Hydrogen in a hard sphere with a field gradient and a square-planar field

In atomic units and without spin, H = ½p² − 1/r − 0.003(2z² − x² − y²) + 0.0004(x⁴ − 6x²y² + y⁴) in the continuum ball r < 6, with ψ = 0 at its wall. Enclose E, the lowest level with L_z ≡ 2 mod 4, even parity in y and even parity in z. Levels are counted within that sector.

Bounds are rounded outwards (lower ones and floors down, upper ones up). Gaps come from the printed numbers.

Split off U = −0.003(2z² − x² − y²) + 0.0004(x⁴ − 6x²y² + y⁴), which is at least −0.216 − 0.5184 = −0.7344 in the ball. The rest separates, and local energies bound its first levels:
level | orbital (m) | at least | with U = −0.7344
1 | 3d (2) | 0.1803 | −0.5541
2 | 5g (2) | 0.6875 | −0.0469
3 | 4d (2) | 0.8020 | 0.0676
4 | 7i (2) | 1.3092 | 0.5748
5 | 7i (6) | 1.3092 | 0.5748
6 | 6g (2) | 1.6100 | 0.8756

Try f = r²(6 − r)Y(2, 2), where Y(ℓ, m) are normalized spherical harmonics with Condon–Shortley signs, taken real and going as cos mφ.
  (2z² − x² − y²)Y(2, 2) = r²[−(4/7)Y(2, 2) + (2√3/7)Y(4, 2)], and ⟨r²⟩ = 1008/55.
  (x⁴ − 6x²y² + y⁴)Y(2, 2) = r⁴[(8/21)Y(2, 2) − (16√3/231)Y(4, 2) + (4√10010/1001)Y(6, 6) + (0.017970)Y(6, 2)], and ⟨r⁴⟩ = 54432/143.
With ⟨½p²⟩ = 1/2 and ⟨1/r⟩ = 1/4, E ≤ 0.5 − 0.25 + 0.031418 + 0.058003 ≤ 0.3395, and the variance is 0.1583. Temple's bound E ≥ ⟨H⟩ − variance/(ρ − ⟨H⟩) needs a floor ρ under level 2 but above ⟨H⟩, and −0.0469 is too low.

To raise it, replace U by sU − 0.7344(1 − s), so that every level rises with s. A floor ρ for one level then stays valid at larger s. There, each negative root of (H − ρ)v = μ(H − ρ)²v in a basis gives a floor ρ + 1/μ for one of the levels below (Lehmann). With 100 polynomials, and each s chosen beforehand from their Ritz values:
s | floor used | new floors, from level 1 | seconds, given the matrices
0.35 | 0.8756 for level 6 | −0.2761, 0.2160, 0.3467, 0.8347, 0.8502 | 0.004
0.95 | 0.8347 for level 4 | 0.1965, 0.6615, 0.8231 | 0.003
1 | 0.8231 for level 3 | 0.2356, 0.6984 | 0.003
With ρ = 0.6984 as the floor for level 2, the single function f gives about 0.33942 − 0.1583/0.3590, so E ≥ −0.11. Two orthogonal functions, each normalized, do better:
function | row of H | row of H² | coefficient
r²(6 − r)Y(2, 2) | 0.3394, 0.2886 | 0.27350, 0.73761 | 20
r²(6 − r)(r − 21/5)Y(2, 2) | 0.2886, 1.1173 | 0.73761, 2.77374 | −5
That mixture has ⟨H⟩ ≈ 105.9725/425 ≈ 0.2493, ⟨H²⟩ ≈ 31.2215/425 ≈ 0.07346 and variance 0.0113, so 0.224 ≤ E ≤ 0.250.

Lehmann's lower bound is Temple's for the best mixture. Here it and Ritz's upper bound use polynomials in r, x, y and z that vanish at the wall, and Δ ≈ 0.463 is the distance to level 2.
degree | functions | Lehmann from 0.6984 | Ritz | gap/Δ | seconds, given the matrices
3 | 1 | −0.11 | 0.34 | 0.97 | 0.003
4 | 2 | 0.224 | 0.245 | 0.045 | 0.003
5 | 4 | 0.2325 | 0.2384 | 0.013 | 0.003
6 | 6 | 0.2329 | 0.2376 | 0.010 | 0.003
7 | 10 | 0.2338 | 0.2363 | 0.0054 | 0.003
9 | 20 | 0.235648 | 0.235687 | 8.4e-5 | 0.003
11 | 35 | 0.235665 | 0.235682 | 3.7e-5 | 0.004
13 | 56 | 0.235679627 | 0.235679718 | 2.0e-7 | 0.005
The first floor, −0.0469, is below E itself.

The best function has ⟨2z² − x² − y²⟩ ≈ −6.67 (f has −10.5) and ⟨x⁴ − 6x²y² + y⁴⟩ ≈ 72.2 (f has 145), and its largest weights are 0.99300 on Y(2, 2), 0.00537 on Y(4, 2), 0.00162 on Y(6, 6), 5.9e-6 on Y(6, 2) and 3.1e-6 on Y(8, 6) (uncertified).

Scaling the applied fields:
factor | steps in s | level 2's floor before | after | lower | upper
0.1 | 1 | 0.6140 | 0.6894 | 0.186503 | 0.186504
0.3 | 1 | 0.4671 | 0.6926 | 0.198383 | 0.198385
0.7 | 2 | 0.1734 | 0.6968 | 0.220470 | 0.220471
1 | 3 | −0.0469 | 0.6984 | 0.235679 | 0.235680
1.3 | 4 | −0.2673 | 0.6989 | 0.249816 | 0.249817